Ising chain, with J₁, J₂, J₄ and h

An infinite chain has spins σ = ±1. The energy is the sum over i of w = J₁σᵢ₋₁σᵢ + J₂σᵢ₋₂σᵢ + J₄σᵢ₋₄σᵢ − hσᵢ. Bound the least energy per site, E₀, over all sequences, for (J₁, J₂, J₄, h) = (−2, 5, 5, 2), (−1, 3, 1, 1) and (6, 6, −5, 14).

A sequence is a walk v → v′ on 16 states, the last four symbols, and w(x) is the cost of appending x. For any function u, u(v′) − u(v) telescopes, so E₀ ≥ min [w + u(v′) − u(v)] over all steps. Any cycle's mean cost is an upper bound, and the best u reaches the minimum mean cycle.

For (−2, 5, 5, 2), no step is cheaper than appending + to −+−+, so E₀ ≥ −2 − 5 − 5 − 2 = −14. Howard's policy iteration chooses one step p from each state, at first the cheapest. It keeps the best cycle, reroutes the states that miss it, and solves u(v) = w − (cycle mean) + u(v′) along p. The next round takes the steps of least w + u(v′). The table gives each round's p, after rerouting, and its u.

v | w(+) | w(−) | p₁ | u₁ | p₂ | u₂ | p₃ | u₃
++++ | 6 | −6 | − | 0 | − | 0 | − | 0
+++− | 10 | −10 | − | 4/3 | − | 0 | − | 0
++−+ | −4 | 4 | − | 0 | − | 8 | − | 8
++−− | 0 | 0 | + | 20/3 | − | 4 | − | 4
+−++ | 6 | −6 | − | 10/3 | − | 14 | − | 10
+−+− | 10 | −10 | − | −26/3 | − | −2 | − | −2
+−−+ | −4 | 4 | + | 2 | + | 6 | + | 6
+−−− | 0 | 0 | + | −10/3 | − | −2 | − | −2
−+++ | −4 | 4 | + | 2/3 | + | 2 | + | 2
−++− | 0 | 0 | + | 14/3 | + | 14 | − | 10
−+−+ | −14 | 14 | + | −6 | + | 6 | + | 2
−+−− | −10 | 10 | + | −10/3 | + | 2 | + | 2
−−++ | −4 | 4 | + | 4/3 | + | 4 | + | 4
−−+− | 0 | 0 | + | −4/3 | + | 12 | − | 8
−−−+ | −14 | 14 | + | −8 | + | −4 | + | −4
−−−− | −10 | 10 | + | −40/3 | + | −8 | + | −8

Gaps are relative to the full range of the energy per site, from the minimum to the maximum mean cycle, 18.
Round 1: repeating (−−++++) gives E₀ ≤ −14/3. A worst step, ++−− → +−−−, gives E₀ ≥ −10/3 − 20/3 = −10, a gap of 30%.
Round 2: repeating (−−−−++++) gives E₀ ≤ −6. A worst step, −++− → ++−−, gives E₀ ≥ 4 − 14 = −10, a gap of 22%.
Round 3: repeating (−−−−++++) gives E₀ ≤ −6. Take u = u₃. Then no excess Δ = w + u(v′) − u(v) + 6 is negative:

v | u | Δ(+) | Δ(−)
++++ | 0 | 12 | 0
+++− | 0 | 24 | 0
++−+ | 8 | 4 | 0
++−− | 4 | 8 | 0
+−++ | 10 | 4 | 0
+−+− | −2 | 20 | 0
+−−+ | 6 | 0 | 12
+−−− | −2 | 4 | 0
−+++ | 2 | 0 | 8
−++− | 10 | 4 | 0
−+−+ | 2 | 0 | 16
−+−− | 2 | 0 | 12
−−++ | 4 | 0 | 16
−−+− | 8 | 0 | 0
−−−+ | −4 | 0 | 32
−−−− | −8 | 0 | 16

Δ vanishes along −−−− → −−−+ → −−++ → −+++ → ++++ → +++− → ++−− → +−−− → −−−−, which repeats (++++−−−−), so E₀ = (J₁ − 2J₄)/2 = −6. No other cycle ties. A cheapest fault, …(++++−−−−) ++++−−−++++−−−− (++++−−−−)…, pays 4 on +−−− → −−−+. Now vary h ≥ 0 alone. As E₀ is concave, certificates at the crossings and limits (not shown) prove the whole table.

a ground state | E₀ | range
(++++−−−−) | −6 | 0 ≤ h ≤ 6
(++++−−) | (−12 − h)/3 | 6 ≤ h ≤ 18
(+) | 8 − h | h ≥ 18

For (−1, 3, 1, 1), no step is cheaper than appending + to −+−+, so E₀ ≥ −1 − 3 − 1 − 1 = −6.

v | w(+) | w(−) | p₁ | u₁
++++ | 2 | −2 | − | 0
+++− | 4 | −4 | − | 0
++−+ | −4 | 4 | + | 0
++−− | −2 | 2 | + | 2
+−++ | 2 | −2 | − | 2
+−+− | 4 | −4 | − | −2
+−−+ | −4 | 4 | + | 2
+−−− | −2 | 2 | + | 0
−+++ | 0 | 0 | + | 2
−++− | 2 | −2 | − | 2
−+−+ | −6 | 6 | + | −2
−+−− | −4 | 4 | + | 0
−−++ | 0 | 0 | + | 4
−−+− | 2 | −2 | − | 0
−−−+ | −6 | 6 | + | 0
−−−− | −4 | 4 | + | −2

Round 1: repeating (−−++++) gives E₀ ≤ −2. Take u = u₁. Then no excess Δ = w + u(v′) − u(v) + 2 is negative:

v | u | Δ(+) | Δ(−)
++++ | 0 | 4 | 0
+++− | 0 | 6 | 0
++−+ | 0 | 0 | 4
++−− | 2 | 0 | 2
+−++ | 2 | 4 | 0
+−+− | −2 | 6 | 0
+−−+ | 2 | 0 | 4
+−−− | 0 | 0 | 2
−+++ | 2 | 0 | 0
−++− | 2 | 2 | 0
−+−+ | −2 | 0 | 8
−+−− | 0 | 0 | 6
−−++ | 4 | 0 | 0
−−+− | 0 | 2 | 0
−−−+ | 0 | 0 | 8
−−−− | −2 | 0 | 6

Δ vanishes along ++−− → +−−+ → −−++ → −++− → ++−−, which repeats (++−−), so E₀ = J₄ − J₂ = −2. Other cycles, such as (+++−−) and (++++−−), have no excess either. In all, 9 steps on 7 states lie on such cycles. The largest eigenvalue of their adjacency matrix is the root 1.2499 of x⁵ − x⁴ + x³ − x² − 1, whose logarithm, 0.223, is the residual entropy per site. Now vary h ≥ 0 alone.

a ground state | E₀ | range
(++−−) | −2 | 0 ≤ h ≤ 1
(++++−−) | (−5 − h)/3 | 1 ≤ h ≤ 7
(+) | 3 − h | h ≥ 7

For (6, 6, −5, 14), no step is cheaper than appending + to ++−−, so E₀ ≥ −6 − 6 − 5 − 14 = −31.

v | w(+) | w(−) | p₁ | u₁
++++ | −7 | 7 | − | 19
+++− | −19 | 19 | + | 0
++−+ | −19 | 19 | + | 7
++−− | −31 | 31 | + | −7
+−++ | −7 | 7 | + | 14
+−+− | −19 | 19 | + | 10
+−−+ | −19 | 19 | + | 12
+−−− | −31 | 31 | + | 3
−+++ | 3 | −3 | − | 9
−++− | −9 | 9 | + | 10
−+−+ | −9 | 9 | + | 17
−+−− | −21 | 21 | + | 3
−−++ | 3 | −3 | − | 19
−−+− | −9 | 9 | + | 20
−−−+ | −9 | 9 | + | 22
−−−− | −21 | 21 | + | 13

Round 1: repeating (+++−) gives E₀ ≤ −12. Take u = u₁. Then no excess Δ = w + u(v′) − u(v) + 12 is negative:

v | u | Δ(+) | Δ(−)
++++ | 19 | 5 | 0
+++− | 0 | 0 | 24
++−+ | 7 | 0 | 34
++−− | −7 | 0 | 53
+−++ | 14 | 0 | 15
+−+− | 10 | 0 | 24
+−−+ | 12 | 0 | 39
+−−− | 3 | 0 | 53
−+++ | 9 | 25 | 0
−++− | 10 | 0 | 4
−+−+ | 17 | 0 | 14
−+−− | 3 | 0 | 33
−−++ | 19 | 5 | 0
−−+− | 20 | 0 | 4
−−−+ | 22 | 0 | 19
−−−− | 13 | 0 | 33

Δ vanishes along +++− → ++−+ → +−++ → −+++ → +++−, which repeats (+++−), so E₀ = (2J₄ − h)/2 = −12. No other cycle ties. A cheapest fault, …(+++−) ++−+++− (+++−)…, pays 15 on +−++ → −++−. Now vary h ≥ 0 alone.

a ground state | E₀ | range
(++−−) | −11 | 0 ≤ h ≤ 12
(+++−) | (−10 − h)/2 | 12 ≤ h ≤ 24
(+) | 7 − h | h ≥ 24